Choosing moments to bound the energy of a C₉H₉ anion with one pentagon in the extended Hubbard model

The neutral parent is C₉H₉, with the SMILES [CH2]C(C=C)=C1C=CC=C1. Its nine carbons, numbered in that order, have one π orbital each, and the nine bonds are 1–2–3–4, 5–6–7–8–9, 2–5 and 5–9. The Hamiltonian is H = −t Σ hᵢⱼ + U Σ nᵢ↑nᵢ↓ + V Σ (nᵢ − 1)(nⱼ − 1), where hᵢⱼ = Σσ (c†ᵢσ cⱼσ + h.c.) hops along a bond. Here t = 1, U = 6 and V = 1.5 on the bonds, so energies are in units of t.

E₀ is the lowest energy of this finite lattice model with 10 π electrons. Which of 11 families of constraints raise a lower bound on it most cheaply?

Bounds are rounded outwards (lower ones down, upper ones up), and in the table of candidates, shares between 1.5% and 2% are rounded down. Unless stated otherwise, gaps and percentages come from the printed numbers.

The Hückel levels are −2.230, −1.618, −0.815, −0.618, −0.392, 0.618, 1.333, 1.618 and 2.105, so 10 free electrons close a shell below a gap of 1.010, at a total of −11.35. With the interaction, the best determinant found, which breaks spin symmetry with |n↑ − n↓| up to 0.90, gives E₀ ≤ 1.113, and a Lanczos vector of spin 0 over 15,876 determinants gives E₀ ≤ −0.379. Their difference, 1.492, serves as the correlation energy.

A ground state makes the matrix ⟨A†B⟩ positive semidefinite for A, B in any list of operators, and has ⟨A†(Σnᵢ − 10)⟩ = 0, so the least ⟨H⟩ under these conditions is a lower bound. The first list has 1, cᵢσ, nᵢ, nᵢ↑nᵢ↓, cᵢ↑cᵢ↓, the spins Sᵢ and their adjoints. Averaging over spin rotations and the symmetry (6↔9, 7↔8) leaves 180 unknown moments, and the bound is −6.261. No state has the optimal moments found. They make atom 4 empty, single and double with probabilities p₀ = 0.000, p₁ = 0.986 and p₂ = 0.014, for which Cauchy–Schwarz limits |⟨h₃₄⟩| to √(8p₁)(√p₀ + √p₂) = 0.33, yet they have 1.81.

At atom 2 the equations of motion are
  [c₂↑, H] = −c₁↑ − c₃↑ − c₅↑ + 6n₂↓c₂↑ + φc₂↑,
  [n₂↓c₂↑, H] = 6n₂↓c₂↑ + φn₂↓c₂↑ − (n₂↓c₁↑ − S⁻₂c₁↓ + c†₁↓c₂↑c₂↓) − (n₂↓c₃↑ − S⁻₂c₃↓ + c†₃↓c₂↑c₂↓) − (n₂↓c₅↑ − S⁻₂c₅↓ + c†₅↓c₂↑c₂↓),
where φ = 1.5(n₁ − 1) + 1.5(n₃ − 1) + 1.5(n₅ − 1) is the potential of the other atoms.
They suggest some of these 11 candidates, each taken together with adjoints, spin-rotated images and i ↔ j:
- Hubbard operators: nᵢ↓cᵢ↑ on the 9 atoms
- bond hops: c†ᵢσ cⱼσ′ on the 9 bonds
- bond pairs: cᵢσ cⱼσ′ on the 9 bonds
- spin-dressed electrons: Sᶻᵢcⱼ↑ + S⁻ᵢcⱼ↓ on the 9 bonds
- charge-dressed electrons: nᵢcⱼ↑ on the 9 bonds
- exchange operators: Sᵢ·Sⱼ on the 9 bonds
- assisted hops: Σσ (nᵢ,−σ − ½)c†ᵢσ cⱼσ on the 9 bonds
- distant spin dressings: Sᶻᵢcₖ↑ + S⁻ᵢcₖ↓ on the 11 pairs i, k two bonds apart
- distant pairs: cᵢσ cₖσ′ on the 11 pairs i, k two bonds apart
- three-site operators: the spin-½ parts of c†cc, one factor per atom, on the 11 connected triples
- three-site density matrices: ρ ⪰ 0 on the 11 connected triples

Each round tries every candidate left. The table gives the share of the remaining gap that it closes, and in brackets the moments that it adds. Of those that close at least 2% and a third of the round's largest share, the best per added moment is kept. A row ends when its family is kept, and too large means over 3500 moments. We stop after six rounds. Figures for sets whose bounds aren't printed use unrounded values.

candidate | round 1 | round 2 | round 3 | round 4 | round 5 | round 6
Hubbard operators | 57% (70)
bond hops | 77% (213) | 51% (200) | 1.6% (177) | 3% (131) | 2% (131) | 3% (115)
bond pairs | 41% (97) | 1% (84) | 0% (76) | 3% (53) | 1% (53) | 0.2% (53)
spin-dressed electrons | 0% (174) | 16% (229) | 37% (344) | 33% (253)
charge-dressed electrons | 46% (174) | 61% (229)
exchange operators | 0% (104) | 0% (104) | 0% (104) | 1% (66) | 0% (66) | <0.1% (63)
assisted hops | 43% (365) | 15% (337) | 1% (307) | 7% (200) | 2% (200) | 1.9% (200)
distant spin dressings | 0% (227) | 13% (284) | 18% (453) | 18% (400) | 23% (520)
distant pairs | 0% (126) | 0% (111) | 0% (111) | 0.1% (103) | 0% (103) | 0% (91)
three-site operators | 0% (1037) | 4% (1282) | 29% (1686) | 27% (1519) | 42% (1800) | too large
three-site density matrices | 77% (561) | 69% (518) | 54% (434)

round | added | moments | largest block | seconds for the kept set | E₀ ≥ | gap/correlation energy
1 | Hubbard operators | 250 | 14 | 0.1 | −2.898 | 169%
2 | charge-dressed electrons | 479 | 27 | 0.3 | −1.364 | 66%
3 | three-site density matrices | 913 | 27 | 1.8 | −0.834 | 30%
4 | spin-dressed electrons | 1166 | 40 | 3.2 | −0.684 | 20%
5 | distant spin dressings | 1686 | 55 | 6.6 | −0.613 | 16%
6 | bond hops | 1801 | 55 | 6.7 | −0.607 | 15%

The spin-dressed electrons work together with the Hubbard operators: they raise the bound by under 0.001 in round 1, but by 0.413 in round 2. Once the charge-dressed electrons are in, the gain from bond hops falls from 1.281 to 0.016. Leaving one family out of the final set multiplies its gap by 1.96 (Hubbard operators), 1.77 (charge-dressed electrons), 1.88 (three-site density matrices), 1.57 (spin-dressed electrons), 1.31 (distant spin dressings) and 1.03 (bond hops).

Here are some uncertified moments of the optima found, beside the symmetry-averaged trial state's. Spin correlations are left out where the energy needn't fix them yet.

moment | round 1 | round 2 | round 6 | trial state
⟨n₁⟩ | 1.097 | 1.078 | 1.073 | 1.060
⟨n₂⟩ | 1.093 | 1.125 | 1.068 | 1.039
⟨n₃⟩ | 1.119 | 1.086 | 1.031 | 1.014
⟨n₄⟩ | 1.087 | 1.063 | 1.034 | 1.015
⟨n₅⟩ | 1.120 | 1.129 | 1.179 | 1.204
⟨n₁↑n₁↓⟩ | 0.130 | 0.103 | 0.112 | 0.104
⟨n₂↑n₂↓⟩ | 0.216 | 0.215 | 0.169 | 0.143
⟨n₃↑n₃↓⟩ | 0.198 | 0.162 | 0.115 | 0.095
⟨n₄↑n₄↓⟩ | 0.126 | 0.100 | 0.088 | 0.072
⟨n₅↑n₅↓⟩ | 0.219 | 0.208 | 0.268 | 0.284
⟨h₁₂⟩ | 1.241 | 1.074 | 1.113 | 1.178
⟨h₂₃⟩ | 0.938 | 0.929 | 0.710 | 0.607
⟨h₂₅⟩ | 0.827 | 0.777 | 0.782 | 0.685
⟨h₃₄⟩ | 1.326 | 1.193 | 1.237 | 1.252
⟨h₅₆⟩ | 1.056 | 0.950 | 0.988 | 1.010
⟨S₁·S₂⟩ | – | – | −0.409 | −0.474
⟨S₂·S₃⟩ | – | – | −0.154 | −0.138
⟨S₂·S₅⟩ | – | – | −0.107 | −0.090
⟨S₃·S₄⟩ | – | – | −0.536 | −0.574

The mean occupations per one-electron orbital, each rounded on its own, are:

level | round 1 | round 2 | round 6 | trial state
−2.230 | 2.000 | 1.970 | 1.900 | 1.890
−1.618 | 1.964 | 1.915 | 1.851 | 1.812
−0.815 | 1.807 | 1.708 | 1.749 | 1.727
−0.618 | 1.679 | 1.640 | 1.792 | 1.831
−0.392 | 1.601 | 1.496 | 1.623 | 1.691
0.618 | 0.566 | 0.634 | 0.472 | 0.429
1.333 | 0.185 | 0.283 | 0.248 | 0.251
1.618 | 0.139 | 0.210 | 0.191 | 0.186
2.105 | 0.060 | 0.145 | 0.175 | 0.183

With the multipliers checked in interval arithmetic, the families kept give −0.607 ≤ E₀ ≤ −0.379. For other values of V, here is the bracket with the first list and Hubbard operators, and the share of it that one more family closes.

V | 0 | 0.75 | 3 | 6
E₀ ≤ | 0.520 | 0.132 | −2.138 | −15.842
E₀ ≥ | −0.536 | −1.598 | −6.862 | −22.604
bond hops | 3% | 34% | 69% | 40%
bond pairs | 0% | 2% | 1% | 6%
spin-dressed electrons | 57% | 30% | 5% | 4%
charge-dressed electrons | 24% | 49% | 64% | 52%
exchange operators | 0% | 0% | 0% | 0%
assisted hops | 16% | 24% | 6% | 1%
distant spin dressings | 46% | 24% | 2% | 1%
distant pairs | 0% | 0% | 0% | 0%
three-site operators | 11% | 6% | 1% | 7%
three-site density matrices | 63% | 71% | 56% | 77%